Which solvable potential comes closest to a sum of inverse powers?

In the continuum in three dimensions, H = −∇² + V(r) (ħ = 1, mass ½), with V(r) = −4/√r + 2/r. With n radial nodes, bound the levels (n = 1, ℓ = 2), (n = 2, ℓ = 1), (n = 3, ℓ = 0) and (n = 2, ℓ = 3) by pointwise comparison with solvable potentials. Errors, in brackets, are relative to the binding energy.

Bounds are rounded outwards (lower ones down, upper ones up). Errors and the gap come from the printed numbers.

Let U be V plus the centrifugal term. If U − W ≥ c everywhere, min–max puts each level above c plus W's level, and U − W ≤ c puts it below. Each c is proved in interval arithmetic, for rounded parameters. Only some of the forms tried are listed. On each side the last is the best, leaving aside any that barely improves on a simpler one. Errors are measured from the middle of the node count's interval.

For n = 1, ℓ = 2, U = −4/√r + 2/r + 6/r², and a validated node count gives −0.85858 < E < −0.85857.
- The Coulomb form, W = s(s − 1)/r² − b/r, has the level −b²/(2n + 2s)². With s = 3 and b = 3.81: W = 6/r² − 3.81/r and U − W ≥ −0.6885, tightest at r ≈ 8.4. Adding −(3.81/8)² ≈ −0.2268 gives E ≥ −0.916 (6.7%).
- The Pöschl–Teller form, W = α²s(s − 1)/sinh²(αr) − α²b(b + 1) sech²(αr), has the level −α²(b − s − 2n)² if b > s + 2n. With α = 0.1, s = 2.39 and b = 7.59: W = 0.033221/sinh²(0.1r) − 0.651981 sech²(0.1r) and U − W ≥ −0.76408, tightest at r ≈ 4.1 and 14. Adding −(0.1·3.2)² ≈ −0.10240 gives E ≥ −0.8665 (0.92%).
- From below, the search found no gain from moving s away from 3 in the Coulomb form.
- The pseudoharmonic form, W = s(s − 1)/r² + b²r², has the level b(4n + 2s + 1). With s = 3.02 and b = 0.0371: W = 6.1004/r² + 0.00137641r² and U − W ≤ −1.1868, tightest at r ≈ 12. Adding 0.0371·11.04 ≈ 0.4096 gives E ≤ −0.777 (9.5%).
- Pöschl–Teller, with α = 0.041, s = 3.02 and b = 26.7: W = 0.0102547724/sinh²(0.041r) − 1.24325079 sech²(0.041r) and U − W ≤ 0.0001, tightest at r ≈ 12. Adding −(0.041·21.68)² ≈ −0.7901 gives E ≤ −0.790 (8.0%).
- The trigonometric Rosen–Morse form, W = s(s − 1)α²/sin²(αr) − bα cot(αr), has the level −b²/(2n + 2s)² + α²(n + s)² inside a wall at π/α. With α = 0.073, s = 3.82 and b = 4.25: W = 0.0574061196/sin²(0.073r) − 0.31025 cot(0.073r) and U − W ≤ −0.78457, tightest at r ≈ 13. Adding 0.35186² − (4.25/9.64)² ≈ −0.07056 gives E ≤ −0.8551 (0.40%).
The gap is 1.3%. This is how far the two best curves lie from U:
r | 3.1 | 5.2 | 12 | 15 | 19
probability inside r | 2% | 15% | 51% | 84% | 98%
Pöschl–Teller, below | 0.0200 | 0.0073 | 0.0020 | 0.0018 | 0.0210
trigonometric Rosen–Morse, above | 0.0106 | 0.0035 | 0.0005 | 0.0010 | 0.0129

For n = 2, ℓ = 1, U = −4/√r + 2/r + 2/r², and a validated node count gives −0.81807 < E < −0.81806.
- Coulomb, with s = 2 and b = 3.78: W = 2/r² − 3.78/r and U − W ≥ −0.6921, tightest at r ≈ 8.4. Adding −(3.78/8)² ≈ −0.2233 gives E ≥ −0.916 (12%).
- Pöschl–Teller, with α = 0.11, s = 1.58 and b = 7.82: W = 0.01108844/sinh²(0.11r) − 0.83456604 sech²(0.11r) and U − W ≥ −0.7784, tightest at r ≈ 2.5 and 14. Adding −(0.11·2.24)² ≈ −0.0607 gives E ≥ −0.840 (2.7%).
- Pseudoharmonic, with s = 2.04 and b = 0.0299: W = 2.1216/r² + 0.00089401r² and U − W ≤ −1.1009, tightest at r ≈ 15. Adding 0.0299·13.08 ≈ 0.3911 gives E ≤ −0.709 (13%).
- Pöschl–Teller, with α = 0.035, s = 2.04 and b = 30.4: W = 0.00259896/sinh²(0.035r) − 1.169336 sech²(0.035r) and U − W ≤ 0.0024, tightest at r ≈ 14. Adding −(0.035·24.36)² ≈ −0.7269 gives E ≤ −0.724 (11%).
- Trigonometric Rosen–Morse, with α = 0.075, s = 2.93 and b = 3.87: W = 0.0318088125/sin²(0.075r) − 0.29025 cot(0.075r) and U − W ≤ −0.79084, tightest at r ≈ 2.9 and 16. Adding 0.36975² − (3.87/9.86)² ≈ −0.01734 gives E ≤ −0.8081 (1.2%).

For n = 3, ℓ = 0, U = −4/√r + 2/r, and a validated node count gives −0.7718 < E < −0.7717.
- Coulomb, with s = 1 and b = 3.81: W = −3.81/r and U − W ≥ −0.6885, tightest at r ≈ 8.4. Adding −(3.81/8)² ≈ −0.2268 gives E ≥ −0.916 (19%).
- Pöschl–Teller, with α = 0.12, s = 0.87 and b = 8.46: W = −0.00162864/sinh²(0.12r) − 1.15245504 sech²(0.12r) and U − W ≥ −0.7804, tightest at r ≈ 1.3 and 16. Adding −(0.12·1.59)² ≈ −0.0364 gives E ≥ −0.817 (5.9%).
- Pseudoharmonic, with s = 1.09 and b = 0.0242: W = 0.0981/r² + 0.00058564r² and U − W ≤ −1.0215, tightest at r ≈ 18. Adding 0.0242·15.18 ≈ 0.3674 gives E ≤ −0.654 (15%).
- Pöschl–Teller, with α = 0.029, s = 1.09 and b = 35.3: W = 0.0000825021/sinh²(0.029r) − 1.07764899 sech²(0.029r) and U − W ≤ 0.0004, tightest at r ≈ 17 and ∞. Adding −(0.029·28.21)² ≈ −0.6693 gives E ≤ −0.668 (13%).
- Trigonometric Rosen–Morse, with α = 0.074, s = 2.24 and b = 3.51: W = 0.0152101376/sin²(0.074r) − 0.25974 cot(0.074r) and U − W ≤ −0.7845, tightest at r ≈ 2.1 and 18. Adding 0.38776² − (3.51/10.48)² ≈ 0.0382 gives E ≤ −0.746 (3.3%).

For n = 2, ℓ = 3, U = −4/√r + 2/r + 12/r², and a validated node count gives −0.69234 < E < −0.69233.
- Coulomb, with s = 4 and b = 5.35: W = 12/r² − 5.35/r and U − W ≥ −0.5443, tightest at r ≈ 14. Adding −(5.35/12)² ≈ −0.1988 gives E ≥ −0.744 (7.5%).
- Pöschl–Teller, with α = 0.066, s = 3.04 and b = 11.1: W = 0.0270141696/sinh²(0.066r) − 0.58505436 sech²(0.066r) and U − W ≥ −0.62855, tightest at r ≈ 5.8 and 21. Adding −(0.066·4.06)² ≈ −0.07180 gives E ≥ −0.7004 (1.2%).
- Pseudoharmonic, with s = 4.02 and b = 0.0201: W = 12.1404/r² + 0.00040401r² and U − W ≤ −0.9559, tightest at r ≈ 21. Adding 0.0201·17.04 ≈ 0.3425 gives E ≤ −0.613 (11%).
- Pöschl–Teller, with α = 0.025, s = 4.02 and b = 39.7: W = 0.00758775/sinh²(0.025r) − 1.00986875 sech²(0.025r) and U − W ≤ 0.0022, tightest at r ≈ 19. Adding −(0.025·31.68)² ≈ −0.6273 gives E ≤ −0.625 (9.7%).
- Trigonometric Rosen–Morse, with α = 0.045, s = 5.1 and b = 5.74: W = 0.04234275/sin²(0.045r) − 0.2583 cot(0.045r) and U − W ≤ −0.62815, tightest at r ≈ 5.9 and 22. Adding 0.3195² − (5.74/14.2)² ≈ −0.06132 gives E ≤ −0.6894 (0.42%).

By these comparisons, the step from (n = 1, ℓ = 2) up to (n = 2, ℓ = 1) is between 0.015 and 0.059, which proves their order.